Delsarte–Yudin bounds for 45 particles on the sphere S⁵ with the double-Gaussian potential exp(−r²) − 0.25 exp(−0.25r²)

N = 45 classical particles lie on the unit sphere in ℝ⁶, and r is the chord between two. The energy E sums exp(−r²) − 0.25 exp(−0.25r²) over all 990 pairs, and E₀ is its minimum. Particles may coincide.

Bounds are rounded outwards (lower ones down, upper ones up). Gaps and the slack on the trial come from the printed bounds, and shares of the slack are rounded so that they add up.

Write exp(−r²) − 0.25 exp(−0.25r²) as f(t), with t = x·y = 1 − r²/2. The zonal polynomials of S⁵ are P₁ = t, P₂ = (6t² − 1)/5, P₃ = (8t³ − 3t)/5, P₄ = (80t⁴ − 48t² + 3)/35, P₅ = (24t⁵ − 20t³ + 3t)/7, … By the addition theorem, each structure factor S_k = 1 + (2/45) Σ_pairs P_k(t) is a sum of squares. For h = Σ c_k P_k,
E = 1012.5 c₀ − 22.5 h(1) + Σ_pairs (f − h) + 22.5 Σ_(k≥1) c_k S_k,
so E₀ ≥ 1012.5 c₀ − 22.5 h(1) if h ≤ f and c₁, c₂, … ≥ 0. Numerically f = 0.0317 + 0.268 P₁ + 0.259 P₂ + 0.131 P₃ + 0.0453 P₄ + 0.0119 P₅ + 0.00252 P₆ + 0.000445 P₇ + (6.74×10⁻⁵) P₈ + … No coefficient with 1 ≤ k ≤ 20 is below −10⁻⁵.

Linear programs find h, and interval arithmetic proves h ≤ f. The dual optimum (uncertified) gives a particle w partners at each contact point t, and its first negative S_k shows the least degree worth trying next.
degree | t (w) with w ≥ 0.01 | f(t) | lower bound | next S_k ≤ −0.002 (k ≤ 14) | seconds
1 | −0.023 (44) | −0.021 | −20.4 | S₂ = −7.8 | 0.05
2 | −1 (5.9), 0.128 (38.1) | −0.074, 0.013 | 1.5 | S₃ = −7.7 | 0.08
3 | −0.452 (19.5), 0.32 (24.5) | −0.066, 0.079 | 14.28 | S₄ = −1.7 | 0.09
4 | −1 (1.1), −0.342 (21.9), 0.365 (20.9) | −0.074, −0.06, 0.099 | 15.3335 | S₅ = −0.37 | 0.06
5 | −0.889 (1.9), −0.316 (21.7), 0.371 (20.4) | −0.074, −0.058, 0.102 | 15.3847 | S₈ = −0.38 | 0.07
8 | −1 (0.46), −0.815 (1.7), −0.311 (21.5), 0.372 (20.3) | −0.074, −0.074, −0.057, 0.102 | 15.3859 | – | 0.08

The best of 300 descents has, numerically, 4 kinds of site (20 + 12 + 12 + 1), with t from −1 to 0.472. Its S_k start 3×10⁻⁷, 0.00010, 0.00021, 0.011, 0.072, 3.7, 0.089, 1.1. Its verified energy gives 15.3859 ≤ E₀ ≤ 15.4254. Random positions average 31.34, so the correlation energy (the amount that the upper bound saves) is 15.91. Relative to the correlation energy, the gap is 225% at degree 1, 88% at 2, 7.2% at 3, 0.58% at 4, 0.26% at 5 and 0.25% at 8.

A short certificate is exactly
h = 0.0312599 + 0.266785 P₁ + 0.254755 P₂ + 0.125034 P₃ + 0.03859 P₄ + 0.006507 P₅,
with h ≤ f proved on 18 subintervals. It has h(1) = 0.7229309 against f(1) = 0.75, so E₀ ≥ 15.3847. Its slack on the trial is 0.0407. From unrounded values, the S_k supply 52.4% of that, including S₄ (23.7%) and S₅ (25.9%). The table shares out the rest, assigning the trial's pairs to the nearest local minimum of f − h.
t | P₁, P₂, P₃, P₄, P₅ | f | h | pairs | share of slack
−0.889 | −0.889, 0.748, −0.591, 0.43, −0.277 | −0.0743501 | −0.0743511 | 22 | 3.3%
−0.315 | −0.315, −0.081, 0.139, −0.028, −0.056 | −0.0574578 | −0.0574579 | 494 | 16.3%
0.371 | 0.371, −0.035, −0.141, −0.06, 0.037 | 0.1016834 | 0.1016834 | 474 | 28.0%

The same h gives E₀ ≥ 0.01562995N² − 0.36146545N for every N.
N | lower | upper
43 | 13.3567 | 13.4243
44 | 14.3551 | 14.3757
45 | 15.3847 | 15.4254
46 | 16.4455 | 16.5021
47 | 17.5376 | 17.6071